Bounds on the spin states of two spin-1/2 ions joined by a ligand at 135°

The cluster has four orbitals and six electrons, with model parameters in eV:
- ions A and B: orbital d₁ at ε = −2; U = 4
- ligand L: orbitals x and y at ε = −8; U = 4, J = 0.8
Each atom has Σ εᵢnᵢ + U Σ nᵢ↑nᵢ↓, plus Kanamori's (U − 5J/2)nᵢnⱼ − 2J Sᵢ·Sⱼ + J(c†ᵢ↑c†ᵢ↓cⱼ↓cⱼ↑ + h.c.) for each pair of its orbitals. The hopping −t Σσ (c†ᵢσ cⱼσ + h.c.) has t = 0.74 for A(d₁)–L(x); t = −0.74 for B(d₁)–L(x); t = 0.31 for A(d₁)–L(y) and B(d₁)–L(y).

E(S) is this finite model's lowest energy with total spin S, measured from −20 eV, the rounded minimum without hopping. Which spin is lowest, and how much of the Hilbert space does a proof need?

Bounds are rounded outwards (lower ones down, upper ones up, after a tiny safety margin that can shift even round values). Differences and percentages come from the printed numbers.

Write n(s) for an atom with n electrons and spin s. The atomic multiplets used below are
- A and B: 0(0) at 0; 1(1/2) at −2; 2(0) at 0
- L: 2(1) at −14.4; 2(0) at −12.8 and −11.2; 3(1/2) at −16; 4(0) at −16

Sort the states of spin S into classes by the multiplet on each atom, merging classes that differ by a symmetry of the bond pattern. If a state's parts have lengths xₖ, then ⟨H⟩ ≥ Σ fₖxₖ² − 2Σ τₖₗxₖxₗ, where fₖ is class k's atomic energy and τₖₗ, for l < k, is the norm of the hopping between two classes. So this comparison matrix's lowest eigenvalue bounds E(S) from below. The matrix has five classes for S = 0 and three classes for S = 1.

class | A L B | f | τ to earlier rows, S = 0 | τ to earlier rows, S = 1 | x² at the bound, S = 0 | true weight
1 | 1(1/2) 4(0) 1(1/2) | 0 | – | – | 0.749 | 0.777
2 | 2(0) 3(1/2) 1(1/2) | 2 | 1.13 to 1 | 1.13 to 1 | 0.229 | 0.209
3 | 2(0) 4(0) 0(0) | 4 | 1.13 to 2 | no such state | 0.014 | 0.008
4 | 2(0) 2(1) 2(0) | 5.6 | no such state | 1.13 to 2 | – | –
5 | 2(0) 2(0) 2(0) | 7.2 | 1.13 to 2 | no such state | 0.005 | 0.004
6 | 2(0) 2(0) 2(0) | 8.8 | 1.13 to 2 | no such state | 0.003 | 0.002

With their entries unrounded, the matrices' lowest eigenvalues are at least −0.629 and −0.551. Next, keep all states below a cut in f. Alone they give an upper bound. Keeping their coupling to the rest, whose own block is replaced by floors from its comparison matrix, gives a lower bound. For S = 0 the cuts keep 1, 5 and 7 of 10 states. The last row is a verified diagonalization, and the others took 0.04 s in all.

method | E(0) | E(1)
classes by charge alone | ≥ −0.624 | ≥ −0.551
classes by multiplet | ≥ −0.629 | ≥ −0.551
cut at 1 eV | [−0.629, 0.001] | [−0.551, 0.001]
cut at 3 eV | [−0.587, −0.512] | [−0.532, −0.512]
cut at 6 eV | [−0.587, −0.538] | [−0.532, −0.531]
all states | [−0.5861, −0.5860] | [−0.5319, −0.5318]

For S = 0 the multiplet bound misses the last row's upper end by 0.043 eV, or 7.3% of |E(0)|, which measures the gain from hopping. Making the true state's couplings between classes all negative changes nothing, so the slack comes from its parts not attaining the norms and floors. Finer classes needn't help: for S = 0, splitting the charge classes by multiplet lowers the bound. The ground state is a singlet, and the triplet is 54.1 to 54.3 meV higher. Given its upper bound, the rows down to classes by charge alone already exclude the other spin shown.

With every hopping scaled, the bound by multiplet and a numerical eigenvector give these brackets.

factor | E(0) | E(1) | width/|E(0)|
0.25 | [−0.04023, −0.03994] | [−0.03973, −0.03959] | 0.73%
0.5 | [−0.1607, −0.1565] | [−0.1535, −0.1516] | 2.7%
1.5 | [−1.337, −1.212] | [−1.091, −1.035] | 10%
2 | [−2.195, −1.970] | [−1.713, −1.606] | 11%